Uncertainty principles compared for a quadratic-plus-quartic potential in two dimensions

(a) A particle in two dimensions has H = −∇² + V with V = r⁴/4 + r² (ħ²/2m = 1). E₀ is its lowest energy. Find which inequalities for the kinetic energy T bound E₀, and how well.
(b) E₀ is its lowest energy with angular momentum ℓ = 2. The rest is as in (a).

Bounds are rounded outwards (lower ones down, upper ones up). Gaps and percentages come from the rounded numbers as printed.

(a) The ground state has no node, so work among radial states. Here ∇²ψ = ψ″ + ψ′/r, with weight r.

The radial field r^q has divergence (q + 1)r^(q − 1), so Cauchy–Schwarz gives 4T⟨r^(2q)⟩ ≥ (q + 1)²⟨r^(q − 1)⟩². The power means ⟨r^k⟩^(1/k) grow with k.

Hardy, q = −1. T ≥ 0, so H ≥ U = r⁴/4 + r², and
  U = r⁴/4 + r² ≥ 0
gives E₀ ≥ 0.

Coulomb, q = 0. With s = 1/⟨1/r⟩, T ≥ 1/(4s²), while ⟨r⁴⟩ ≥ s⁴ and ⟨r²⟩ ≥ s². So ⟨H⟩ ≥ F = s⁴/4 + s² + 1/(4s²), and
  s²(F − 21/20) = s⁶/4 + s⁴ − 21s²/20 + 1/4 = (s² − 1/2)²(s²/4 + 79/160) + (121/160)(s² − 9/22)² ≥ 0
gives E₀ ≥ 21/20 = 1.05.

Heisenberg, q = 1. With s = √⟨r²⟩, T ≥ 1/s², while ⟨r⁴⟩ ≥ s⁴ and ⟨r²⟩ = s². So ⟨H⟩ ≥ F = s⁴/4 + s² + 1/s², and
  s²(F − 11/5) = s⁶/4 + s⁴ − 11s²/5 + 1 = (s² − 4/5)²(s²/4 + 19/20) + (9/20)(s² − 14/15)² ≥ 0
gives E₀ ≥ 11/5 = 2.2.

Upper bound. The mean energy of any trial state is at least E₀. The state ψ = e^(−ar²/2) has ⟨rⁿ⁺²⟩/⟨rⁿ⟩ = (n + 2)/(2a), and kinetic energy a. So ⟨H⟩ = a + 1/(2a²) + 1/a, which has a minimum near a = 1.32, and a = 4/3 gives E₀ ≤ 4/3 + 9/32 + 3/4 = 227/96 < 2.3646.

A more flexible state does better. Take ψ = (1 + r²/4)φ with φ = e^(−5r²/6), so that ψ′/φ = −5r³/12 − 7r/6. Averaging over the normalized φ², ⟨rⁿ⁺²⟩/⟨rⁿ⟩ = 3(n + 2)/10, so ⟨r²⟩ = 3/5, ⟨r⁴⟩ = 18/25, ⟨r⁶⟩ = 162/125 and ⟨r⁸⟩ = 1944/625. Then
  norm = ⟨r⁴/16 + r²/2 + 1⟩ = 9/200 + 3/10 + 1 = 269/200
  kinetic = ⟨25r⁶/144 + 35r⁴/36 + 49r²/36⟩ = 9/40 + 7/10 + 49/60 = 209/120
  potential = ⟨r⁸/64 + 3r⁶/16 + 3r⁴/4 + r²⟩ = 243/5000 + 243/1000 + 27/50 + 3/5 = 3579/2500
and E₀ ≤ (209/120 + 3579/2500)/(269/200) = 47599/20175 < 2.3594.

So 2.2000 ≤ E₀ ≤ 2.3594, a gap of 6.8% of the zero-point energy. Numerically (uncertified) E₀ ≈ 2.35814. On the same scale the lower bounds 0.0000, 1.0500 and 2.2000 miss it by 100%, 55% and 6.7%, and the upper bounds 2.3646 and 2.3594 by 0.27% and 0.053%.

(b) Writing ψ = r²e^(2iθ)f(r) makes f a radial function in 6 dimensions, with ∇²f = f″ + 5f′/r and weight r⁵.

The radial field r^q has divergence (q + 5)r^(q − 1), so Cauchy–Schwarz gives 4T⟨r^(2q)⟩ ≥ (q + 5)²⟨r^(q − 1)⟩².

Hardy, q = −1. T ≥ 4⟨1/r²⟩, so H ≥ U = r⁴/4 + r² + 4/r², and
  r²(U − 75/16) = r⁶/4 + r⁴ − 75r²/16 + 4 = (r² − 3/2)²(r²/4 + 7/4) + 1/16 ≥ 0
gives E₀ ≥ 75/16 = 4.6875.

Coulomb, q = 0. With s = 1/⟨1/r⟩, T ≥ 25/(4s²), while ⟨r⁴⟩ ≥ s⁴ and ⟨r²⟩ ≥ s². So ⟨H⟩ ≥ F = s⁴/4 + s² + 25/(4s²), and
  s²(F − 6) = s⁶/4 + s⁴ − 6s² + 25/4 = (s² − 2)²(s²/4 + 1) + (s² − 3/2)² ≥ 0
gives E₀ ≥ 6.

Heisenberg, q = 1. With s = √⟨r²⟩, T ≥ 9/s², while ⟨r⁴⟩ ≥ s⁴ and ⟨r²⟩ = s². So ⟨H⟩ ≥ F = s⁴/4 + s² + 9/s², and
  s²(F − 187/25) = s⁶/4 + s⁴ − 187s²/25 + 9 = (1/4)s²(s² − 2)² + 2(s² − 53/25)² + 7/625 ≥ 0
gives E₀ ≥ 187/25 = 7.48.

Upper bound. The state f = e^(−ar²/2) has ⟨rⁿ⁺²⟩/⟨rⁿ⟩ = (n + 6)/(2a), and kinetic energy 3a. So ⟨H⟩ = 3a + 3/a² + 3/a, which has a minimum near a = 1.52, and a = 3/2 gives E₀ ≤ 9/2 + 4/3 + 2 = 47/6 < 7.8334.

A more flexible state does better. Take f = (1 + r²/2)φ with φ = e^(−r²), so that f′/φ = −r³ − r. Averaging over the normalized φ², ⟨rⁿ⁺²⟩/⟨rⁿ⟩ = (n + 6)/4, so ⟨r²⟩ = 3/2, ⟨r⁴⟩ = 3, ⟨r⁶⟩ = 15/2 and ⟨r⁸⟩ = 45/2. Then
  norm = ⟨r⁴/4 + r² + 1⟩ = 3/4 + 3/2 + 1 = 13/4
  kinetic = ⟨r⁶ + 2r⁴ + r²⟩ = 15/2 + 6 + 3/2 = 15
  potential = ⟨r⁸/16 + r⁶/2 + 5r⁴/4 + r²⟩ = 45/32 + 15/4 + 15/4 + 3/2 = 333/32
and E₀ ≤ (15 + 333/32)/(13/4) = 813/104 < 7.8174.

So 7.4800 ≤ E₀ ≤ 7.8174, a gap of 4.3% of the height above the bottom of the well. Numerically (uncertified) E₀ ≈ 7.81290. On the same scale the lower bounds 4.6875, 6.0000 and 7.4800 miss it by 40%, 23% and 4.3%, and the upper bounds 7.8334 and 7.8174 by 0.26% and 0.058%.